A rank-one comparison for the transverse-field Ising model on a graph of five sites and five bonds

Each site has a spin ½ with Pauli matrices X, Y, Z, and a string is a product of these. Enclose the lowest eigenvalue E₀ of
  (a) H = −Z₁Z₂ − Z₂Z₃ − Z₂Z₄ − Z₂Z₅ − Z₄Z₅ − 5X₁ − 5X₂ − 5X₃ − 5X₄ − 5X₅
  (b) H = −2Z₁Z₂ − 2Z₂Z₃ − 2Z₂Z₄ − 2Z₂Z₅ − 2Z₄Z₅ − 3X₁ − 3X₂ − 3X₃ − 3X₄ − 3X₅
  (c) H = Z₁Z₂ + Z₂Z₃ + 2Z₂Z₄ + 2Z₂Z₅ + 2Z₄Z₅ − 4X₁ − 4X₂ − 4X₃ − 4X₄ − 4X₅

Bounds, including intermediate ones, are rounded outwards (lower ones down, upper ones up). Percentages come from the rounded numbers as printed.

(a) Write H = T + V, with T the field. Flipping all spins changes neither. In the Z basis and in binary order from all up, with the first spin kept up, V = −5, −1, −1, −1, −3, 1, 1, 1, 3, 3, 3, −1, 1, 1, 1, −3. Adding the two minima gives E₀ ≥ −25 − 5 = −30.

By Perron–Frobenius the ground state is even under that flip, and an even excitation of T's ground state φ reverses at least two X's. In the even sector, T's lowest level is −25 and its next is Δ = 2(5 + 5) = 20 higher, so there T ≥ −5 − 20|φ⟩⟨φ|. With D = V + 20.27, this gives H + 25.27 ≥ D − Δ|φ⟩⟨φ|. As D is positive, the right side is nonnegative just when ⟨φ|D⁻¹|φ⟩ ≤ 1/Δ, and φ weights all configurations equally. Counting equal values of V together, 16⟨φ|D⁻¹|φ⟩ is
  1/15.27 + 2/17.27 + 4/19.27 + 6/21.27 + 3/23.27 ≤ 0.7999 ≤ 16/20,
which proves E₀ ≥ −25.27.

For an upper bound, take these blocks side by side (unnormalized, with Z = 1 on ↑):
  |↑⟩ + |↓⟩ on site 1, with ⟨X₁⟩ = 1, ⟨Z₁⟩ = 0
  5|↑↑↑⟩ + 4|↑↑↓⟩ + 4|↑↓↑⟩ + 4|↑↓↓⟩ + 4|↓↑↑⟩ + 4|↓↑↓⟩ + 4|↓↓↑⟩ + 5|↓↓↓⟩ on sites 2, 4 and 5, with ⟨X₂⟩ = ⟨X₄⟩ = ⟨X₅⟩ = 72/73, ⟨Z₂⟩ = 0, ⟨Z₂Z₄⟩ = ⟨Z₂Z₅⟩ = ⟨Z₄Z₅⟩ = 9/73
  |↑⟩ + |↓⟩ on site 3, with ⟨X₃⟩ = 1, ⟨Z₃⟩ = 0
A term's mean is the product of its parts' means in the blocks. This gives ⟨H⟩ = −9/73 − 9/73 − 9/73 − 5 − 5·(72/73) − 5 − 5·(72/73) − 5·(72/73) = −1837/73 ≤ −25.1643.

Hence −25.27 ≤ E₀ ≤ −25.1643, a gap of 64% of the trial energy's depth below the lowest level of the field alone (at −25). Numerically (uncertified) E₀ ≈ −25.2664, so the upper bound has 97% of the slack.

(b) Now V = −10, −2, −2, −2, −6, 2, 2, 2, 6, 6, 6, −2, 2, 2, 2, −6. Adding the two minima gives E₀ ≥ −15 − 10 = −25.

In the even sector, T's lowest level is −15 and its next is Δ = 2(3 + 3) = 12 higher, so there T ≥ −3 − 12|φ⟩⟨φ|. With D = V + 14.17, this gives H + 17.17 ≥ D − Δ|φ⟩⟨φ|. Then 16⟨φ|D⁻¹|φ⟩ is
  1/4.17 + 2/8.17 + 4/12.17 + 6/16.17 + 3/20.17 ≤ 1.3331 ≤ 16/12,
which proves E₀ ≥ −17.17.

For an upper bound, start from the state with X₁ = X₂ = X₃ = X₄ = X₅ = 1. With c = cos θ and s = sin θ, U = exp(iθG/2) has U†PU = cP + i·sPG if P anticommutes with G. Apply U in turn for
  G = Z₂Y₅, c₁ = 24/25, s₁ = 7/25
  G = Y₄Z₅, c₂ = 12/13, s₂ = 5/13
  G = Y₂Z₄, c₃ = 12/13, s₃ = 5/13
  G = Z₂Y₃, c₄ = 12/13, s₄ = 5/13
Only products of the fixed strings have nonzero means in the starting state, so ⟨Z₁Z₂⟩ = 0, ⟨Z₂Z₃⟩ = s₄ = 5/13, ⟨Z₂Z₄⟩ = s₁s₂c₃ + c₁s₃ = 396/845, ⟨Z₂Z₅⟩ = s₁c₃ + c₁s₂s₃ = 1692/4225, ⟨Z₄Z₅⟩ = s₂ = 5/13, ⟨X₁⟩ = 1, ⟨X₂⟩ = c₁c₃c₄ − s₁s₂s₃c₄ = 42828/54925, ⟨X₃⟩ = c₄ = 12/13, ⟨X₄⟩ = c₂c₃ = 144/169, ⟨X₅⟩ = c₁c₂ = 288/325. This gives ⟨H⟩ = −2·(5/13) − 2·(396/845) − 2·(1692/4225) − 2·(5/13) − 3 − 3·(42828/54925) − 3·(12/13) − 3·(144/169) − 3·(288/325) ≤ −16.5998.

Hence −17.17 ≤ E₀ ≤ −16.5998, a gap of 36% of the trial energy's depth below the lowest level of the field alone (at −15). Numerically E₀ ≈ −17.0656, so the upper bound has 82% of the slack.

(c) Now V = 8, 0, 0, 0, 6, −2, −2, −2, −4, −4, −4, 4, −2, −2, −2, 6. Adding the two minima gives E₀ ≥ −20 − 4 = −24.

In the even sector, T's lowest level is −20 and its next is Δ = 2(4 + 4) = 16 higher, so there T ≥ −4 − 16|φ⟩⟨φ|. With D = V + 16.72, this gives H + 20.72 ≥ D − Δ|φ⟩⟨φ|. Then 16⟨φ|D⁻¹|φ⟩ is
  3/12.72 + 6/14.72 + 3/16.72 + 1/20.72 + 2/22.72 + 1/24.72 ≤ 0.9997 ≤ 16/16,
which proves E₀ ≥ −20.72.

For an upper bound, take these blocks side by side:
  |↑⟩ + |↓⟩ on site 1, with ⟨X₁⟩ = 1, ⟨Z₁⟩ = 0
  2|↑↑↑⟩ + 3|↑↑↓⟩ + 3|↑↓↑⟩ + 3|↑↓↓⟩ + 3|↓↑↑⟩ + 3|↓↑↓⟩ + 3|↓↓↑⟩ + 2|↓↓↓⟩ on sites 2, 4 and 5, with ⟨X₂⟩ = ⟨X₄⟩ = ⟨X₅⟩ = 30/31, ⟨Z₂⟩ = 0, ⟨Z₂Z₄⟩ = ⟨Z₂Z₅⟩ = ⟨Z₄Z₅⟩ = −5/31
  |↑⟩ + |↓⟩ on site 3, with ⟨X₃⟩ = 1, ⟨Z₃⟩ = 0
This gives ⟨H⟩ = 2·(−5/31) + 2·(−5/31) + 2·(−5/31) − 4 − 4·(30/31) − 4 − 4·(30/31) − 4·(30/31) = −638/31 ≤ −20.5806.

Hence −20.72 ≤ E₀ ≤ −20.5806, a gap of 24% of the trial energy's depth below the lowest level of the field alone (at −20). Numerically E₀ ≈ −20.7123, so the upper bound has 94% of the slack.